Mean-field theory and entanglement in the transverse-field Ising model on the complete bipartite graph of 2 + 3 sites

Each site has a spin ½ with Pauli matrices X, Y, Z, and a string is a product of these. Is the lowest energy of a product of single-site states also a lower bound on the lowest eigenvalue E₀?
  (a) H = −Z₁Z₃ − Z₁Z₄ − Z₁Z₅ − Z₂Z₃ − Z₂Z₄ − Z₂Z₅ − 2X₁ − 2X₂ − 4X₃ − 4X₄ − 4X₅
  (b) H = Z₁Z₃ + Z₁Z₄ + Z₁Z₅ + Z₂Z₃ + Z₂Z₄ + Z₂Z₅ − 3X₁ − 3X₂ − 3X₃ − 3X₄ − 3X₅

Bounds are rounded outwards (lower ones down, upper ones up). Percentages come from the rounded numbers as printed.

(a) Such a product, with Bloch vectors (xᵢ, yᵢ, zᵢ), has the energy E = −z₁z₃ − z₁z₄ − z₁z₅ − z₂z₃ − z₂z₄ − z₂z₅ − 2x₁ − 2x₂ − 4x₃ − 4x₄ − 4x₅. Each vector has length at most 1, so with one Lagrange multiplier for each site,
  L = 2(x₁² + z₁²) + 2(x₂² + z₂²) + 4(x₃² + z₃²) + 4(x₄² + z₄²) + 4(x₅² + z₅²) ≤ 16,
and completing the squares gives
  2E + L + 16 = 2(x₁ − 1)² + 2(x₂ − 1)² + 4(x₃ − 1)² + 4(x₄ − 1)² + 4(x₅ − 1)² + (1/4)(−z₁ − z₂ + 4z₃)² + (1/4)(−z₁ − z₂ + 4z₄)² + (1/6)(3z₁ − z₂ − 2z₅)² + (4/3)(z₂ − z₅)² + 2z₅².
So every product of single-site states, and every mixture of them, has E ≥ −(16 + 16)/2 = −16.

Now allow entanglement, and take these blocks side by side (unnormalized, with Z = 1 on ↑):
  5|↑↑⟩ + 4|↑↓⟩ + 4|↓↑⟩ + 5|↓↓⟩ on sites 1 and 3, with ⟨X₁⟩ = ⟨X₃⟩ = 40/41, ⟨Z₁⟩ = ⟨Z₃⟩ = 0, ⟨Z₁Z₃⟩ = 9/41
  6|↑↑↑⟩ + 5|↑↑↓⟩ + 5|↑↓↑⟩ + 4|↑↓↓⟩ + 4|↓↑↑⟩ + 5|↓↑↓⟩ + 5|↓↓↑⟩ + 6|↓↓↓⟩ on sites 2, 4 and 5, with ⟨X₂⟩ = 49/51, ⟨Z₂⟩ = ⟨Z₄⟩ = ⟨Z₅⟩ = 0, ⟨X₄⟩ = ⟨X₅⟩ = 50/51, ⟨Z₂Z₄⟩ = ⟨Z₂Z₅⟩ = 10/51
A term's mean is the product of its parts' means in the blocks. This gives ⟨H⟩ = −9/41 − 10/51 − 10/51 − 2·(40/41) − 2·(49/51) − 4·(40/41) − 4·(50/51) − 4·(50/51) ≤ −16.2300. That is 1.4% deeper than the bound on products. So mean-field theory gives no lower bound, and every ground state is entangled.

On any set of mutually anticommuting strings P, Σ⟨P⟩² ≤ 1, because the operator Σ⟨P⟩P has the mean Σ⟨P⟩² and squares to that same number. These inequalities can be added with weights. The weighted sets
  1 × {Z₁Z₃, X₁}
  3 × {Z₁Z₃, X₃}
  1 × {Z₂Z₃, X₂}
  3 × {Z₂Z₃, X₃}
  4 × {Z₁Z₄, X₄}
  2 × {Z₂Z₄, X₂}
  2 × {Z₂Z₄, X₄}
  2 × {Z₁Z₅, X₁}
  2 × {Z₁Z₅, X₅}
  4 × {Z₂Z₅, X₅}
add up to 4⟨Z₁Z₃⟩² + 4⟨Z₁Z₄⟩² + 4⟨Z₁Z₅⟩² + 4⟨Z₂Z₃⟩² + 4⟨Z₂Z₄⟩² + 4⟨Z₂Z₅⟩² + 3⟨X₁⟩² + 3⟨X₂⟩² + 6⟨X₃⟩² + 6⟨X₄⟩² + 6⟨X₅⟩² ≤ 24. By Cauchy–Schwarz, with each squared coupling divided by its coefficient in that sum,
  ⟨H⟩² ≤ 24·(1/4 + 1/4 + 1/4 + 1/4 + 1/4 + 1/4 + 4/3 + 4/3 + 16/6 + 16/6 + 16/6) = 292,
so all states have ⟨H⟩ ≥ −2√73 ≥ −17.0881.

Hence −17.0881 ≤ E₀ ≤ −16.2300, a gap of 5.3% of the trial energy's depth below the spectrum's mean (at 0). Numerically (uncertified) E₀ ≈ −16.5447, so the lower bound has 63% of the slack.

(b) Here E = z₁z₃ + z₁z₄ + z₁z₅ + z₂z₃ + z₂z₄ + z₂z₅ − 3x₁ − 3x₂ − 3x₃ − 3x₄ − 3x₅. With
  L = 3(x₁² + z₁²) + 3(x₂² + z₂²) + 3(x₃² + z₃²) + 3(x₄² + z₄²) + 3(x₅² + z₅²) ≤ 15,
we have
  2E + L + 15 = 3(x₁ − 1)² + 3(x₂ − 1)² + 3(x₃ − 1)² + 3(x₄ − 1)² + 3(x₅ − 1)² + (1/3)(z₁ + z₂ + 3z₃)² + (1/3)(z₁ + z₂ + 3z₄)² + (1/3)(z₁ + z₂ + 3z₅)² + (1/2)(2z₁ − z₂)² + (3/2)z₂².
So every product of single-site states has E ≥ −(15 + 15)/2 = −15.

Now allow entanglement, and take these blocks side by side:
  5|↑↑⟩ + 6|↑↓⟩ + 6|↓↑⟩ + 5|↓↓⟩ on sites 1 and 3, with ⟨X₁⟩ = ⟨X₃⟩ = 60/61, ⟨Z₁⟩ = ⟨Z₃⟩ = 0, ⟨Z₁Z₃⟩ = −11/61
  4|↑↑↑⟩ + 5|↑↑↓⟩ + 5|↑↓↑⟩ + 6|↑↓↓⟩ + 6|↓↑↑⟩ + 5|↓↑↓⟩ + 5|↓↓↑⟩ + 4|↓↓↓⟩ on sites 2, 4 and 5, with ⟨X₂⟩ = 49/51, ⟨Z₂⟩ = ⟨Z₄⟩ = ⟨Z₅⟩ = 0, ⟨X₄⟩ = ⟨X₅⟩ = 50/51, ⟨Z₂Z₄⟩ = ⟨Z₂Z₅⟩ = −10/51
This gives ⟨H⟩ = −11/61 − 10/51 − 10/51 − 3·(60/61) − 3·(49/51) − 3·(60/61) − 3·(50/51) − 3·(50/51) ≤ −15.2388. That is 1.6% deeper than the bound on products, so the ground state is entangled.

The weighted sets
  2 × {Z₁Z₃, X₁}
  3 × {Z₁Z₃, X₃}
  2 × {Z₂Z₃, X₂}
  3 × {Z₂Z₃, X₃}
  5 × {Z₁Z₄, X₄}
  4 × {Z₂Z₄, X₂}
  1 × {Z₂Z₄, X₄}
  4 × {Z₁Z₅, X₁}
  1 × {Z₁Z₅, X₅}
  5 × {Z₂Z₅, X₅}
add up to 5⟨Z₁Z₃⟩² + 5⟨Z₁Z₄⟩² + 5⟨Z₁Z₅⟩² + 5⟨Z₂Z₃⟩² + 5⟨Z₂Z₄⟩² + 5⟨Z₂Z₅⟩² + 6⟨X₁⟩² + 6⟨X₂⟩² + 6⟨X₃⟩² + 6⟨X₄⟩² + 6⟨X₅⟩² ≤ 30. By Cauchy–Schwarz,
  ⟨H⟩² ≤ 30·(1/5 + 1/5 + 1/5 + 1/5 + 1/5 + 1/5 + 9/6 + 9/6 + 9/6 + 9/6 + 9/6) = 261,
so all states have ⟨H⟩ ≥ −3√29 ≥ −16.1555.

Hence −16.1555 ≤ E₀ ≤ −15.2388, a gap of 6.0% of the trial energy's depth below the spectrum's mean (at 0). Numerically E₀ ≈ −15.5420, so the lower bound has 67% of the slack.